Moment bounds for a ligand-centred triangle of ions of spin 1, 1/2 and 1/2

The cluster has six orbitals and eight electrons, with model parameters in eV:
- ion A: orbitals d₁ and d₂ at ε = −2.4; U = 4, J = 0.8
- ions B and C: orbital d₁ at ε = 0; U = 4
- ligand L: orbitals x and y at ε = −8; U = 4, J = 0.8
Each atom has Σ εᵢnᵢ + U Σ nᵢ↑nᵢ↓, plus Kanamori's (U − 5J/2)nᵢnⱼ − 2J Sᵢ·Sⱼ + J(c†ᵢ↑c†ᵢ↓cⱼ↓cⱼ↑ + h.c.) for each pair of its orbitals. The hopping −t Σσ (c†ᵢσ cⱼσ + h.c.) has t = 1.2 for A(d₁)–L(x); t = −0.6 for B(d₁)–L(x) and C(d₁)–L(x); t = 1.04 for B(d₁)–L(y); t = −1.04 for C(d₁)–L(y).

E(S) is this finite model's lowest energy with total spin S, measured from −19.2 eV, the rounded minimum without hopping. Do high-degree operators on single atoms or bilinears between atoms give the better lower bound?

Bounds are rounded outwards (lower ones down, upper ones up). Gaps and percentages come from the printed numbers, and those marked ≤ are rounded up.

Writing n(s) for n electrons with spin s, the interacting atoms have these lowest energies at and near their fillings:
- A: 1(1/2) at −2.4; 2(0) at −1.6; 2(1) at −3.2; 3(1/2) at 0.8
- B and C: 0(0) at 0; 1(1/2) at 0; 2(0) at 4
- L: 2(0) at −12.8; 2(1) at −14.4; 3(1/2) at −16; 4(0) at −16

Without hopping, a lowest state has 2(1) on A, 1(1/2) on B, 1(1/2) on C and 4(0) on L, at −3.2 − 16. With it, numerical eigenvectors give E(0) ≤ −1.00348, E(1) ≤ −1.00688 and E(2) ≤ −0.95180. For certified lower bounds we minimize ⟨H⟩ over symmetric moments that make ⟨X†Y⟩ positive semidefinite for X and Y in one list for the whole cluster, in a state annihilated by Σnᵢ − 8, by the total Sᶻ − S and S⁺, and by operators that lead to an impossible sector. The list always has 1, c, c† and the bilinears within each atom.

One route adds the bilinears between atoms, which gives the D, Q and G conditions. The other makes each interacting atom's density matrix positive, and adds the spin-½ parts of its cubic operators c†cc and quintic ones c†c†ccc, with adjoints, in which just one orbital, a hopping one, appears an odd number of times. For example, with A's orbitals numbered in order, the commutator of c₁↑ with that atom's energy is −2.4c₁↑ + 4n₁↓c₁↑ + 1.6n₂↑c₁↑ + 2.4n₂↓c₁↑ − 0.8S⁻₂c₁↓ + 0.8c†₁↓c₂↓c₂↑. Spin dressing adds Sᶻc↑ + S⁻c↓, with an ion's spin and another atom's hopping electron.

constraints | moments for each S | seconds | E(0) ≥ | E(1) ≥ | E(2) ≥ | gap/|E(1)|
atomic density matrices | 88, 176, 176 | 0.4 | −1.622 | −1.447 | −0.9646 | 44%
those + cubic | 193, 386, 386 | 0.9 | −1.130 | −1.111 | −0.95182 | 10%
those + cubic + quintic | 353, 706, 706 | 2.1 | −1.130 | −1.110 | −0.95182 | 10%
DQG | 237, 578, 578 | 1.6 | −1.0072 | −1.00728 | −0.95181 | 0.040%
DQG + atomic density matrices | 244, 590, 590 | 3.3 | −1.0071 | −1.00727 | −0.95181 | 0.039%
both routes | 461, 1024, 1024 | 13 | −1.0064 | −1.00725 | −0.95181 | 0.037%
both + spin dressing | 713, 1575, 1575 | 35 | −1.0052 | −1.00725 | −0.95181 | 0.037%

For the triplet, which hopping takes down to −1.01 eV, DQG ends within 0.4 meV, while the atomic route leaves 103.12 meV. The trial states put the singlet 3.4 meV above the triplet, and the table proves at least 1.68 meV. These are some uncertified optimal moments for S = 1, each rounded on its own, where a hop is Σσ (c†c + h.c.).

mean of | first row | with cubic | DQG | last row | trial state, symmetrized
electrons in A(d₁) | 1.000 | 1.094 | 1.069 | 1.069 | 1.068
electrons in A(d₂) | 1.293 | 1.000 | 1.000 | 1.000 | 1.000
electrons in B(d₁) | 1.000 | 1.083 | 1.070 | 1.070 | 1.070
electrons in C(d₁) | 1.000 | 1.083 | 1.070 | 1.070 | 1.070
electrons in L(x) | 1.855 | 1.878 | 1.910 | 1.910 | 1.910
electrons in L(y) | 1.852 | 1.863 | 1.882 | 1.882 | 1.882
spin squared on A | 1.634 | 1.872 | 1.912 | 1.912 | 1.913
spin squared on B | 0.750 | 0.681 | 0.691 | 0.691 | 0.691
spin squared on C | 0.750 | 0.681 | 0.691 | 0.691 | 0.691
hop A(d₁)–L(x) | 0.723 | 0.584 | 0.500 | 0.500 | 0.499
hop B(d₁)–L(x) | −0.357 | −0.289 | −0.199 | −0.198 | −0.198
hop B(d₁)–L(y) | 0.636 | 0.555 | 0.511 | 0.512 | 0.511
hop C(d₁)–L(x) | −0.357 | −0.289 | −0.199 | −0.198 | −0.198
spin product of A and B | −0.228 | −0.187 | 0.001 | 0.001 | 0.001

Scaling every hopping changes the comparison as follows, leaving out S = 2 (within 1 meV throughout).

S | factor | E(S) ≤ | with cubic | gap | DQG | gap
0 | 0.25 | −0.067160 | −0.06791 | 1.1% | −0.067187 | 0.040%
0 | 0.5 | −0.26433 | −0.2755 | 4.2% | −0.26469 | 0.14%
0 | 2 | −3.5245 | −4.207 | 19% | −3.5983 | 2.1%
0 | 4 | −13.1836 | −13.527 | 2.6% | −13.2011 | 0.13%
1 | 0.25 | −0.067171 | −0.06782 | 0.97% | −0.067175 | ≤0.01%
1 | 0.5 | −0.26452 | −0.2741 | 3.6% | −0.26456 | 0.015%
1 | 2 | −3.5720 | −3.996 | 12% | −3.5733 | 0.036%
1 | 4 | −10.92455 | −11.490 | 5.2% | −10.92500 | ≤0.01%